A strict-correlation bound on the ground state of four electrons hopping on 5 sites of a square lattice

A finite lattice model has four spin-½ electrons, at most two per site. The sites are A (0,0), B (1,0), C (0,1), D (0,2), E (1,2):

  A B
  C
  D E

The gate-screened pair energy 120(1/r − 1/√(r² + 9)) is rounded to w = 82, 49, 27, 22 at squared distances r² = 1, 2, 4, 5. A pair on one site has w = 250. An attraction −w to C (−250 on the site itself) gives the rounded site energies v = A −82, B −49, C −250, D −82, E −49. With n_i counting the particles on site i, the Hamiltonian is Ĥ = T + Σ v_i n_i + W, where W is the total repulsion and T hops with amplitude −t = −20 along the bonds AB, AC, CD, DE. E₀ is its lowest eigenvalue.

Bounds are rounded outwards (lower ones down, upper ones up). Gaps come from the printed numbers.

The pair energies are
    A   B   C   D   E
A 250  82  82  27  22
B     250  49  22  27
C         250  82  49
D             250  82
E                 250

Upper bounds. Without hopping, the best configuration (list of occupied sites) is BCCE, with repulsion 49 + 49 + 27 + 250 + 49 + 49 = 473 and site energy −598, so E₀ ≤ −125. A trial vector from diagonalizing 100 states of least |S_z| gives E₀ ≤ −183.22, with ⟨n⟩ = A 0.44, B 0.83, C 1.46, D 0.44, E 0.83. Gaps are relative to the 58.22 that hopping gains.

Lower bounds. For any potential u, Ĥ = (T + Σ (v_i + u_i) n_i) + (W − Σ u_i n_i). The first part describes free fermions, and is at least the sum of its lowest filled levels, which are rounded down here. The second is classical, and is at least its minimum over the 45 configurations.
1. Take u = 0. The filled levels sum to −2·254.69 − 2·91.43 = −692.24. The classical minimum is 262, at ABDE. So E₀ ≥ −430.24 (gap 424%).
2. Take u = −v, which leaves bare hopping. The filled levels sum to −2·34.65 − 2·20.00 = −109.30. The classical minimum is 473 − 598 = −125, at BCCE. So E₀ ≥ −234.30 (gap 88%).
3. Take the mean field of the trial occupations, Σ_{j≠i} w_ij ⟨n_j⟩ + 125⟨n_i⟩, rounded and shifted: u = (30, 0, 93, 30, 0). The filled levels sum to −2·164.35 − 2·70.56 = −469.82. The classical minimum is 311 − 123 = 188, at ABCE (tied with BCDE). So E₀ ≥ −281.82 (gap 169%).
4. Maximize over u, which is Kohn–Sham theory with the strictly correlated functional, and round: u = (33, 0, 185, 33, 0). The filled levels sum to −2·90.31 − 2·69.00 = −318.62. The classical minimum is 344 − 251 = 93, at ABCD (tied with ABCE, ACDE and BCDE). So E₀ ≥ −225.62 (gap 73%).

Before u is rounded, mixtures of the free ground states and of the classical minima share one density, A 0.90, B 0.60, C 1.00, D 0.90, E 0.60 (uncertified). The determinant of the filled levels is itself a trial state, with energy at most −86.2, which is worse than not hopping at all. The gap of 42.40 has two sources: the trial vector lies 28.10 above step 4's sum of levels and 14.30 above its classical minimum. Eight of the vector's likeliest configurations are
configuration | repulsion W | Σu | W − Σu above its minimum | probability
BCCE | 49 + 49 + 27 + 250 + 49 + 49 = 473 | 370 | 10 | 0.323
ABCE | 82 + 82 + 22 + 49 + 27 + 49 = 311 | 218 | 0 | 0.165
BCDE | 49 + 22 + 27 + 82 + 49 + 82 = 311 | 218 | 0 | 0.165
ABCD | 82 + 82 + 27 + 49 + 22 + 82 = 344 | 251 | 0 | 0.085
ACDE | 82 + 27 + 22 + 82 + 49 + 82 = 344 | 251 | 0 | 0.085
ACCE | 82 + 82 + 22 + 250 + 49 + 49 = 534 | 403 | 38 | 0.068
BCCD | 49 + 49 + 22 + 250 + 82 + 82 = 534 | 403 | 38 | 0.068
ACCD | 82 + 82 + 27 + 250 + 82 + 82 = 605 | 436 | 76 | 0.0093

Changing the hopping, with u optimized anew and each gap relative to that hopping's gain:
t | E₀ ≥, with u = 0 | E₀ ≥, best u | E₀ ≤ | gap
2 | −402.4 | −130.87 | −127.39 | 146%
5 | −404.1 | −145.84 | −134.78 | 113%
15 | −419.0 | −198.96 | −165.88 | 81%
20 | −430.3 | −225.62 | −183.22 | 73%
50 | −528.6 | −385.51 | −303.35 | 46%
200 | −1263.0 | −1186.65 | −1064.09 | 13%